Classical Heisenberg spins on the pyrochlore lattice, with J₁, J₂, J₃, J₃′ and J₅

The infinite pyrochlore lattice has sites (0,0,0), (1,1,0), (1,0,1), (0,1,1), repeated with periods (2,2,0), (2,0,2) and (0,2,2), with metric R² = x² + y² + z². Each site has a classical unit vector S in three dimensions, and H = Σ J Sᵢ·Sⱼ, counting each pair once, with couplings labelled by symmetry class.

class | R² | example | pairs per site
1 | 2 | (0,0,0) to (1,1,0) | 3
2 | 6 | (0,0,0) to (2,−1,1) | 6
3 | 8 | (0,0,0) to (−2,2,0), no site at its midpoint | 3
3′ | 8 | (0,0,0) to (2,2,0), a site at its midpoint | 3
5 | 14 | (0,0,0) to (3,2,1) | 12

Bound the ground-state energy per site, E₀, for (J₁, J₂, J₃, J₃′, J₅) = (5, 2, 1, 2, 1), (3, 1, −1, 1, 1), (−3, 2, 2, 3, 2) and (−6, 4, 1, 5, −1).

Decimal bounds are rounded outwards (lower ones down, upper ones up). The field that saturates the spins is rounded up, and gaps come from the printed bounds.

The Luttinger–Tisza method relaxes |S| = 1 on every site to ⟨|S|²⟩ = 1 on average. The energy is then a quadratic form in Fourier modes, so E₀ ≥ min λ(k), where λ is the lowest eigenvalue of Λ = ½ Σ J e^(ik·r), summed over the separations r from one sublattice to another. Here k·r = ux + vy + wz, and the sublattices are those of (0,0,0), (0,1,1), (1,0,1) and (1,1,0). The nonzero upper entries are
Λ₁₁ = J₃(cos(2u−2w) + cos(2u−2v) + cos(2v−2w)) + J₃′(cos(2u+2v) + cos(2u+2w) + cos(2v+2w))
Λ₁₂ = J₁ cos(v+w) + J₂(cos(2u+v−w) + cos(2u−v+w)) + J₅(cos(2u+3v+w) + cos(2u+v+3w) + cos(2u−v−3w) + cos(2u−3v−w))
Λ₁₃ = J₁ cos(u+w) + J₂(cos(u+2v−w) + cos(u−2v−w)) + J₅(cos(3u+2v+w) + cos(3u−2v+w) + cos(u+2v+3w) + cos(u−2v+3w))
Λ₁₄ = J₁ cos(u+v) + J₂(cos(u−v+2w) + cos(u−v−2w)) + J₅(cos(3u+v+2w) + cos(3u+v−2w) + cos(u+3v+2w) + cos(u+3v−2w))
Λ₂₂ = J₃(cos(2u+2v) + cos(2u+2w) + cos(2v−2w)) + J₃′(cos(2u−2w) + cos(2u−2v) + cos(2v+2w))
Λ₂₃ = J₁ cos(u−v) + J₂(cos(u+v+2w) + cos(u+v−2w)) + J₅(cos(3u−v+2w) + cos(3u−v−2w) + cos(u−3v+2w) + cos(u−3v−2w))
Λ₂₄ = J₁ cos(u−w) + J₂(cos(u+2v+w) + cos(u−2v+w)) + J₅(cos(3u+2v−w) + cos(3u−2v−w) + cos(u+2v−3w) + cos(u−2v−3w))
Λ₃₃ = J₃(cos(2u+2v) + cos(2u−2w) + cos(2v+2w)) + J₃′(cos(2u+2w) + cos(2u−2v) + cos(2v−2w))
Λ₃₄ = J₁ cos(v−w) + J₂(cos(2u+v+w) + cos(2u−v−w)) + J₅(cos(2u+3v−w) + cos(2u+v−3w) + cos(2u−v+3w) + cos(2u−3v+w))
Λ₄₄ = J₃(cos(2u+2w) + cos(2u−2v) + cos(2v+2w)) + J₃′(cos(2u+2v) + cos(2u−2w) + cos(2v−2w))

Symmetric points of the zone, with some exact eigenvalues, are:
k₁ = (0°, 0°, 0°): 3J₃ + 3J₃′ − J₁ − 2J₂ − 4J₅ (×3), 3J₁ + 6J₂ + 3J₃ + 3J₃′ + 12J₅
k₂ = (90°, 0°, 0°): J₁ − 2J₂ − J₃ − J₃′ − 4J₅ (×2), 2J₂ + 4J₅ − J₁ − J₃ − J₃′ (×2)
k₃ = (90°, 45°, 0°): J₁ − 2J₂ − J₃ − J₃′ (×2), 2J₂ − J₁ − J₃ − J₃′ (×2)
k₄ = (45°, 45°, 45°): 3J₃ − 3J₃′, J₃′ − J₁ − J₃ (×2), 2J₁ − J₃ + J₃′

For (5, 2, 1, 2, 1), in terms of each class's mean C = ⟨Sᵢ·Sⱼ⟩, the energy per site is E = 15C₁ + 12C₂ + 3C₃ + 6C₃′ + 12C₅ ≥ −48. A squared sum of the spins a, b, c, … of a cluster is never negative, and averaging it over the cluster's symmetry images constrains these means. Brackets give the classes of its pairs. Elaborate squares can do better than simple ones, but are listed only where they match the best bound from λ.
On the 5-site cluster a (1,1,0), b (3,3,0), c (1,0,1), d (0,1,1), e (2,0,2) [ac, ad, cd, ce in class 1; ae, de in 2; ab in 3′; bc, bd, be in 5], L₁ = ⟨|a + b + c + d + e|²⟩ = 5 + 8C₁ + 4C₂ + 2C₃′ + 6C₅ ≥ 0.
On the 5-site cluster a (0,−1,−1), b (0,0,0), c (1,1,0), d (−1,2,1), e (−2,0,2) [ab, bc in 1; ac, bd, cd, de in 2; be in 3; ad, ae, ce in 5], L₂ = ⟨|a + b + c + d + e|²⟩ = 5 + 4C₁ + 8C₂ + 2C₃ + 6C₅ ≥ 0.
On a (0,0,0), b (1,1,0), c (3,2,1), d (3,1,2), e (1,3,2) [ab, cd in 1; bc, ce in 2; bd, be, de in 3; ac, ad, ae in 5], L₃ = ⟨|a + b + c + d + e|²⟩ = 5 + 4C₁ + 4C₂ + 6C₃ + 6C₅ ≥ 0.
On a (−1,0,−1), b (−1,−1,0), c (0,0,0), d (1,1,0), e (1,0,1), f (0,2,2) [ab, ac, bc, cd, ce, de in 1; ad, be, df, ef in 2; ae, bd, cf in 3′; af, bf in 5], ⟨|a + b + c + d + e + f|²⟩ = 6 + 12C₁ + 8C₂ + 6C₃′ + 4C₅, so L₄ = 3 + 6C₁ + 4C₂ + 3C₃′ + 2C₅ ≥ 0.
On a (1,2,−1), b (−1,−1,0), c (0,0,0), d (1,1,0), e (2,0,2) [ad, bc, cd in 1; ac, de in 2; bd, ce in 3′; ab, ae, be in 5], L₅ = ⟨|a + b + c + d + e|²⟩ = 5 + 6C₁ + 4C₂ + 4C₃′ + 6C₅ ≥ 0. So E + 282/25 = (8/25)L₁ + (9/25)L₂ + (19/50)L₃ + (24/25)L₄ + (31/50)L₅ ≥ 0.
In floating point, λ = −4, −6, −4, −4 at the symmetric points. The least found is −7.0152, at k = (77.3°, 0°, 0°). A grid of N steps along each reciprocal period misses at most B(2π/N)²/8, where B sums bounds on Λ's second derivatives in those phases. With B = 333/4, the grids N = 8, 64, 8192 (refined only where needed, in interval arithmetic) have the least λ = −6.6230, −7.0062, −7.01517, and so prove E₀ ≥ −13.1, −7.107, −7.0152, in 4 s.
Coplanar spins at azimuth k·r + φ on the site at r (one φ for each sublattice), with k = (77.3°, 0°, 0°), φ = (0°, 0°, 180°, 180°), all at polar angle 90° (as whenever none is given), have C = (0.186769, −0.447676, −0.268890, −0.268890, −0.168715) and E ≤ −7.0151. So −7.0152 ≤ E₀ ≤ −7.0151. Relative to the size of the upper bound, the gaps were 584% (bonds), 61% (squares) and 0.0014% (Luttinger–Tisza, all from the grid and rounding). The lower bound used only ⟨|S|²⟩ = 1, so it holds for every mode. The uniform mode has eigenvalue 48, so at magnetization M, E ≥ −7.0152 + 55.0152M², and a field h ≥ 110.04, which adds −hM, saturates the spins.

For (3, 1, −1, 1, 1), E = 9C₁ + 6C₂ − 3C₃ + 3C₃′ + 12C₅ ≥ −33.
On a (0,−1,−1), b (0,0,0), c (−2,2,0), d (1,0,1) [ab, bd in 1; ad in 2; bc in 3; ac, cd in 5], L₆ = ⟨|a − b + 2c + d|²⟩ = 7 − 4C₁ + 2C₂ − 4C₃ + 8C₅ ≥ 0.
On a (2,2,0), b (3,3,0), c (1,0,1), d (0,1,1), e (2,0,2) [ab, cd, ce in 1; ac, ad, de in 2; ae in 3; bc, bd, be in 5], ⟨|b + c + d + 2e − a|²⟩ = 8 + 4C₁ − 4C₃ + 8C₅, so L₇ = 2 + C₁ − C₃ + 2C₅ ≥ 0. So E + 78/7 = (6/7)L₁ + (3/7)L₄ + (3/7)L₆ + (9/7)L₇ ≥ 0.
Here λ = −9, −3, −1, −6 at the symmetric points. The least found is −9, at k₁. With B = 261/4, the grids N = 8, 64, 8192 each have the least λ = −9, and so prove E₀ ≥ −14.1, −9.079, −9.0001, in 0.7 s.
Collinear spins with k = (0°, 0°, 0°), φ = (0°, 180°, 180°, 0°) have C = (−1/3, −1/3, 1, 1, −1/3) and E = −9. So −9.0001 ≤ E₀ ≤ −9. The gaps were 267% (bonds), 24% (squares) and 0.0011% (Luttinger–Tisza, all from the grid and rounding).

For (−3, 2, 2, 3, 2), E = −9C₁ + 12C₂ + 6C₃ + 9C₃′ + 24C₅ ≥ −60.
On a (1,2,−1), b (−1,−1,0), c (0,0,0), d (0,1,1), e (2,0,2) [bc, cd in 1; ac, ad, bd, de in 2; ce in 3′; ab, ae, be in 5], ⟨|a + 2b − c + d + e|²⟩ = 8 − 6C₁ + 6C₂ − 2C₃′ + 10C₅, so L₈ = 4 − 3C₁ + 3C₂ − C₃′ + 5C₅ ≥ 0.
On the rectangle a (0,0,0), b (2,2,0), c (1,−1,2), d (3,1,2) [ac, bd in 2; ab, cd in 3′; ad, bc in 5], ⟨|a + b + c + d|²⟩ = 4 + 4C₂ + 4C₃′ + 4C₅, so L₉ = 1 + C₂ + C₃′ + C₅ ≥ 0.
On the regular tetrahedron a (0,0,0), b (2,2,0), c (2,0,2), d (0,2,2) [bc, bd, cd in 3; ab, ac, ad in 3′], ⟨|a + b + c + d|²⟩ = 4 + 6C₃ + 6C₃′, so L₁₀ = 2 + 3C₃ + 3C₃′ ≥ 0.
On a (0,0,0), b (1,1,0), c (2,2,0), d (2,0,2), e (0,2,2) [ab, bc in 1; bd, be in 2; cd, ce, de in 3; ac, ad, ae in 3′], ⟨|a − b + 2c + d + e|²⟩ = 8 − 6C₁ − 4C₂ + 10C₃ + 8C₃′, so L₁₁ = 4 − 3C₁ − 2C₂ + 5C₃ + 4C₃′ ≥ 0.
On (3,1,−2), (0,0,0), (2,3,1) [all pairs in class 5], ⟨|a + b + c|²⟩ = 3 + 6C₅, so L₁₂ = 1 + 2C₅ ≥ 0. So E + 23 = (12/5)L₈ + 6L₉ + L₁₀ + (3/5)L₁₁ + 3L₁₂ ≥ 0.
Here λ = 6, −20, −12, −5 at the symmetric points. The least found is −21.0100, at k = (82.1°, 0°, 0°). With B = 531/4, the grids N = 8, 64, 8192 have the least λ = −20, −21.0058, −21.00997, and so prove E₀ ≥ −30.3, −21.17, −21.0100, in 2 s.
Coplanar spins with k = (82.1°, 0°, 0°), φ = (0°, 0°, 0°, 0°) have C = (0.424963, −0.229110, −0.308145, −0.308145, −0.408907) and E ≤ −21.0099. So −21.0100 ≤ E₀ ≤ −21.0099. The gaps were 186% (bonds), 9.5% (squares) and 0.00048% (Luttinger–Tisza, all from the grid and rounding).

For (−6, 4, 1, 5, −1), E = −18C₁ + 24C₂ + 3C₃ + 15C₃′ − 12C₅ ≥ −72.
On the sites of L₁₀, L₁₃ = ⟨|2a + b + c + d|²⟩ = 7 + 6C₃ + 12C₃′ ≥ 0.
On the tetrahedron a (0,−1,−1), b (0,0,0), c (2,2,0), d (2,0,2) [ab in 1; cd in 3; bc, bd in 3′; ac, ad in 5], ⟨|b + c + d − a|²⟩ = 4 − 2C₁ + 2C₃ + 4C₃′ − 4C₅, so L₁₄ = 2 − C₁ + C₃ + 2C₃′ − 2C₅ ≥ 0.
On the tetrahedron a (0,0,0), b (2,3,1), c (3,1,2), d (1,2,3) [bc, bd, cd in 2; ab, ac, ad in 5], ⟨|b + c + d − a|²⟩ = 4 + 6C₂ − 6C₅, so L₁₅ = 2 + 3C₂ − 3C₅ ≥ 0.
On the regular hexagon a (1,1,0), b (2,2,0), c (1,0,1), d (3,2,1), e (2,0,2), f (3,1,2) [ab, ac, bd, ce, df, ef in 1; ad, ae, bc, bf, cf, de in 2; af, be, cd in 3], ⟨|a − b − c + d + e − f|²⟩ = 6 − 12C₁ + 12C₂ − 6C₃, so L₁₆ = 1 − 2C₁ + 2C₂ − C₃ ≥ 0. So E + 73/3 = (7/3)L₁₀ + (1/3)L₁₃ + 2L₁₄ + (8/3)L₁₅ + 8L₁₆ ≥ 0.
Here λ = 12, −16, −20, −12 at the symmetric points. The least found is −21.0744, at k = (76.1°, 43.9°, 0°). With B = 243/2, the grids N = 8, 64, 8192 have the least λ = −20.6908, −21.0693, −21.0744, and so prove E₀ ≥ −30.1, −21.22, −21.0745, in 10 s. The eigenvector there would need |S|² = (1.83, 0.17, 0.17, 1.83) on the sublattices.
Coplanar spins with k = (0°, 90°, 45°), φ = (0°, 135°, 45°, 90°) have C = (1/3, −1/3, −1/3, −1/3, 0) and E = −20. So −21.0745 ≤ E₀ ≤ −20. The gaps were 260% (bonds), 22% (squares) and 5.4% (Luttinger–Tisza).